Blume–Emery–Griffiths model on the square bilayer, with J₁, J₁′, J₂, K₁ and D

The infinite square bilayer consists of the integer points (x, y, z) with z = 0 or 1, with metric R² = x² + y² + z². Each site has a spin S = 0 or ±1, and H = Σ J SᵢSⱼ + Σ K Sᵢ²Sⱼ² + Σ D Sᵢ², counting each pair once, with couplings labelled by symmetry class.

class | R² | example | pairs per site
1 | 1 | (0,0,0) to (1,0,0), Δz = 0 | 2
1′ | 1 | (0,0,0) to (0,0,1), Δz = ±1 | 1/2
2 | 2 | (0,0,0) to (1,0,1), Δz = ±1 | 2

Bound the ground-state energy per site, E₀, for (J₁, J₁′, J₂, K₁, D) = (4, 1, 1, 3, 6), (3, 1, 1, 3, 1), (−10, −9, 1, −6, 10) and (3, −1, −1, −2, −1).

With spatial averages Q = ⟨S²⟩, C = ⟨SᵢSⱼ⟩ and X = ⟨Sᵢ²Sⱼ²⟩, the energy per site is E = 2J₁C₁ + (1/2)J₁′C₁′ + 2J₂C₂ + 2K₁X₁ + DQ. An inequality that holds in every state of a small cluster can be averaged over all the cluster's symmetry images. That makes it a linear constraint on these moments in any configuration, periodic or not. Below, a, b, c, … are the values on a cluster's sites, in order, and brackets give the classes of their pairs. Each step adds a constraint that the last optimum violates, and minimizes E again. The steps were picked from a wider search, with the final certificate known.

For (4, 1, 1, 3, 6), E = 6Q + 8C₁ + (1/2)C₁′ + 2C₂ + 6X₁. Term by term, E ≥ −21/2 at the moments (Q, C₁, C₁′, C₂, X₁) = (0, −1, −1, −1, 0).
On the pair a (0,0,0), b (1,0,0) [in class 1], ab + a²b² ≥ 0 in all 3² states, so L₁ = C₁ + X₁ ≥ 0. It was −1 at the last optimum; now linear programming gives E ≥ −9/2 at (0, −1, −1, −1, 1).
On the sites of L₁, a² + b² − 2a²b² ≥ 0 in all 3² states, so L₂ = Q − X₁ ≥ 0. It was −1; now E ≥ −5/2 at (0, 0, −1, −1, 0).
On (0,0,0), (1,0,1) [in class 2], a² + b² + 2ab ≥ 0 in all 3² states, so L₃ = Q + C₂ ≥ 0. It was −1; now E ≥ −1/2 at (0, 0, −1, 0, 0).
On (0,0,0), (0,0,1) [in class 1′], a² + b² + 2ab ≥ 0 in all 3² states, so L₄ = Q + C₁′ ≥ 0. It was −1; now E ≥ 0 at (0, 0, 0, 0, 0).
The certificate is E = 8L₁ + 2L₂ + 2L₃ + (1/2)L₄ + (3/2)Q, in which no term is negative. From above, a search of periodic cells suggests S = 0 everywhere. Per cell SᵢSⱼ sums to 0 over 4, 0 over 1 and 0 over 4 pairs, which matches the optimum, so E₀ = 0.
Relative to the ordering energy (a uniformly random configuration’s energy minus this one’s), 20/3, the gap went 158%, 68%, 38%, 7.5%, 0, and dropping one constraint reopens it to 120% (L₁), 30% (L₂), 30% (L₃) or 7.5% (L₄). For general couplings the multipliers are 2J₁ on L₁, 2J₁ − 2K₁ on L₂, 2J₂ on L₃, J₁′/2 on L₄ and (4K₁ + 2D − 4J₁ − J₁′ − 4J₂)/2 on Q. Varying J₁′ alone, the proof holds for 0 ≤ J₁′ ≤ 4.

For (3, 1, 1, 3, 1), E = Q + 6C₁ + (1/2)C₁′ + 2C₂ + 6X₁. With L₁ to L₄, E ≥ −3/2 at (1, −1, −1, −1, 1).
On the right triangle a (0,0,0), b (1,0,0), c (0,0,1) [ab in class 1; ac in 1′; bc in 2], b² + c² + ab + ac + 2bc ≥ 0 in all 3³ states, so L₅ = 2Q + C₁ + C₁′ + 2C₂ ≥ 0. It was −2; now E ≥ −1 at (1, 0, 0, −1, 0).
On the sites of L₁, −a² − b² + a²b² ≥ −1 in all 3² states, so L₆ = 1 − 2Q + X₁ ≥ 0. It was −1; now E ≥ −1/2 at (1/2, 0, 0, −1/2, 0).
The certificate is E + 1/2 = (11/2)L₁ + L₃ + (1/2)L₅ + (1/2)L₆. Take S = −1 where x + y ≡ 0 mod 2; otherwise S = +1 (4-site cell). Per cell SᵢSⱼ sums to −8 over 8, 2 over 2 and −8 over 8 pairs, and the moments are (1, −1, 1, −1, 1), so E₀ = −1/2.
Relative to the ordering energy, 10/3 + 1/2 = 23/6, the gap went 26%, 13%, 0, and dropping one constraint reopens it to 143% (L₁), 13% (L₃), 26% (L₅) or 13% (L₆). The simpler choice of S = 0 everywhere has moments (0, 0, 0, 0, 0), so the certificate's nonzero term is L₆ = 1, and it lies (1/2)·1 = 1/2 above the lower bound.

For (−10, −9, 1, −6, 10), E = 10Q − 20C₁ − (9/2)C₁′ + 2C₂ − 12X₁. With L₁ to L₆, E ≥ −57/2 at (1, 1, 1, −1, 1).
On the sites of L₅, the integer N = 2a−b−c has ⟨N⟩ = 0 and ⟨N²⟩ = 6Q − 4C₁ − 4C₁′ + 2C₂, so N(N−1) ≥ 0 gives L₇ = 3Q − 2C₁ − 2C₁′ + C₂ ≥ 0. It was −2; now E ≥ −49/2 at (1, 1, 1, 1, 1).
The certificate is E + 49/2 = (13/4)L₂ + (9/4)L₇ + (31/2)(1 − C₁) + (1/4)(1 − C₂) + (35/4)(1 − X₁). Take S = +1 everywhere. Per cell SᵢSⱼ sums to 4 over 4, 1 over 1 and 4 over 4 pairs, which matches the optimum, so E₀ = −49/2.
Relative to the ordering energy, 4/3 + 49/2 = 155/6, the gap went 15%, 0, and dropping one constraint reopens it to 10% (L₂) or 15% (L₇). As C₁′ = 1 + (3/2)L₂ − (1/2)L₇ + (1 − C₁) − (1/2)(1 − C₂) − (3/2)(1 − X₁), and C₁′ ≤ 1 always, any configuration within ε of E₀ has 1 − 2ε ≤ C₁′ ≤ 1.

For (3, −1, −1, −2, −1), E = −Q + 6C₁ − (1/2)C₁′ − 2C₂ − 4X₁. With L₁ to L₇, E ≥ −27/2 at (1, −1, 1, 1, 1).
On the sites of L₅, (a+2b−3c)(a+2b−3c−1) ≥ 0 gives L₈ = 7Q + 2C₁ − 3C₁′ − 6C₂ ≥ 0. It was −4; now E ≥ −77/6 at (1, −1, −1/3, 1, 1).
On the sites of L₅, b² + c² + ab − ac − 2bc ≥ 0 in all 3³ states, so L₉ = 2Q + C₁ − C₁′ − 2C₂ ≥ 0. It was −2/3; now E ≥ −25/2 at (1, −1, −1, 1, 1).
The certificate is E + 25/2 = (1/2)L₉ + 2(1 − Q) + (11/2)(1 + C₁) + (1 − C₂) + 4(1 − X₁). Take S = −1 where x + y + z ≡ 0 mod 2; otherwise S = +1 (4-site cell). Per cell SᵢSⱼ sums to −8 over 8, −2 over 2 and 8 over 8 pairs, which matches the optimum, so E₀ = −25/2.
Relative to the ordering energy, −22/9 + 25/2 = 181/18, the gap went 9.9%, 3.3%, 0, and dropping one constraint reopens it to 3.3% (L₉). For general couplings the multipliers are −J₁′/2 on L₉, −J₁′ − D on (1 − Q), (4J₁ + J₁′)/2 on (1 + C₁), J₁′ − 2J₂ on (1 − C₂) and −2K₁ on (1 − X₁). Varying D alone, the proof holds for D ≤ 1.

The searches whose results were kept took 0.02 s, with candidate clusters and inequalities already listed.